Temple and Lehmann bounds for a double Gaussian well in the d wave

In the continuum in three dimensions, H = −∇² + V(r) (ħ = 1, mass ½), with V(r) = −50e^(−r²) + 20e^(−4r²). Bound the lowest level E with ℓ = 2, using N-term polynomials in r times r³ e^(−3.5r) or in r² times r³ e^(−2r²) as reduced radial functions. Errors are relative to the binding energy.

Bounds are rounded outwards (lower ones down, upper ones up). Errors and the gap come from the printed numbers.

Temple's bound, E ≥ ⟨H⟩ − σ²/(ρ − ⟨H⟩) with σ² = ⟨H²⟩ − ⟨H⟩², follows from (H − E)(H − ρ) ≥ 0. It needs a ρ above ⟨H⟩ and no higher than the rest of this sector's spectrum. Bargmann's limit on the number of levels, ∫ r max(−V, 0) dr/5 ≈ 4.500, doesn't exclude a second one, but a validated node count does, so ρ = 0. For reference, node counting gives −7.2801472 < E < −7.2801471. The tables give the N-term Ritz upper bound, that state's variance and Temple bound, and Lehmann's lower bound. Brackets give errors from the middle of the node count's interval.

For u = r³ e^(−3.5r), Hu/u = 21/r − 12.25 − 50e^(−r²) + 20e^(−4r²). ⟨1/r⟩ = 7/6 ≈ 1.1666667, ⟨e^(−r²)⟩ ≈ 0.41261049 and ⟨e^(−4r²)⟩ ≈ 0.092585357, so ⟨H⟩ ≈ −6.52882. The square is 441/r² − 514.5/r + 150.0625 − 2100e^(−r²)/r + 1225e^(−r²) + 2500e^(−2r²) + 840e^(−4r²)/r − 490e^(−4r²) − 2000e^(−5r²) + 400e^(−8r²), so ⟨H²⟩ ≈ 720.3000 − 600.2500 + 150.0625 − 1241.0602 + 505.4479 + 558.5694 + 150.7219 − 45.3668 − 131.2783 + 11.5659 ≈ 78.712 and σ² ≈ 36.087. Temple subtracts 36.087/6.5288 ≈ 5.527.
With u normalized and ru added, the matrices of 1, H and H² are S ≈ [[1, 1], [1, 1.14286]], H ≈ [[−6.52882, −6.61911], [−6.61911, −5.98277]] and G ≈ [[78.7122, 50.0323], [50.0323, 49.9906]]. From the unrounded entries, Ritz's equation is λ² + 1.44249λ − 33.2648 ≈ 0. Lehmann's bound, the best Temple bound in the span, is the root below ρ of det(G − ρH − λ(H − ρS)), here λ² − 28.3998λ − 301.265 ≈ 0.
N | Ritz | its σ² | its Temple bound | Lehmann
1 | −6.52 (10%) | 36.1 | −12.06 (66%) | −12.06 (66%)
2 | −6.53 (10%) | 32.96 | −11.58 (59%) | −8.23 (13%)
3 | −7.06 (3.0%) | 6.16 | −7.94 (9.1%) | −7.71 (5.9%)
4 | −7.240 (0.55%) | 4.11 | −7.81 (7.3%) | −7.63 (4.8%)
6 | −7.259 (0.29%) | 1.87 | −7.52 (3.3%) | −7.352 (0.99%)
8 | −7.2786 (0.021%) | 0.341 | −7.326 (0.63%) | −7.308 (0.38%)
At N = 8 (1.9 s), the Ritz state's innermost 1% of probability carries 79% of σ², and its outermost 1% carries 2%.

For u = r³ e^(−2r²), Hu/u = 28 − 16r² − 50e^(−r²) + 20e^(−4r²). ⟨r²⟩ = 7/8 = 0.875, ⟨e^(−r²)⟩ = 0.2048√5 ≈ 0.45794672 and ⟨e^(−4r²)⟩ = √2/16 ≈ 0.088388348, so ⟨H⟩ ≈ −7.129569. The square is 784 − 896r² + 256r⁴ − 2800e^(−r²) + 1600r²e^(−r²) + 2500e^(−2r²) + 1120e^(−4r²) − 640r²e^(−4r²) − 2000e^(−5r²) + 400e^(−8r²), so ⟨H²⟩ ≈ 784.00000 − 784.00000 + 252.00000 − 1282.25082 + 512.90033 + 604.81228 + 98.99495 − 24.74874 − 117.05533 + 8.55334 ≈ 53.20601 and σ² ≈ 2.3753. Temple subtracts 2.3753/7.1296 ≈ 0.3332.
Adding r²u gives S ≈ [[1, 0.875], [0.875, 0.984375]], H ≈ [[−7.12957, −6.50474], [−6.50474, −4.58404]] and G ≈ [[53.206, 49.4424], [49.4424, 59.0307]]. From the unrounded entries, Ritz's equation is λ² + 1.00075λ − 44.0202 ≈ 0. Lehmann's is λ² − 2.23712λ − 72.3033 ≈ 0.
N | Ritz | its σ² | its Temple bound | Lehmann
1 | −7.129 (2.1%) | 2.38 | −7.47 (2.6%) | −7.47 (2.6%)
2 | −7.153 (1.7%) | 2.57 | −7.52 (3.3%) | −7.46 (2.5%)
3 | −7.2518 (0.39%) | 0.811 | −7.364 (1.2%) | −7.339 (0.81%)
4 | −7.2743 (0.080%) | 0.200 | −7.302 (0.30%) | −7.299 (0.26%)
6 | −7.27950 (0.0089%) | 0.0314 | −7.2839 (0.052%) | −7.2837 (0.049%)
8 | −7.280056 (0.0013%) | 0.00392 | −7.28060 (0.0062%) | −7.28055 (0.0055%)
At N = 8 (0.1 s), the Ritz state's innermost 1% of probability carries 9% of σ², and its outermost 1% carries 56%.

With ρ = 0, the tables give at best −7.28055 ≤ E ≤ −7.280056, a gap of 0.0068%.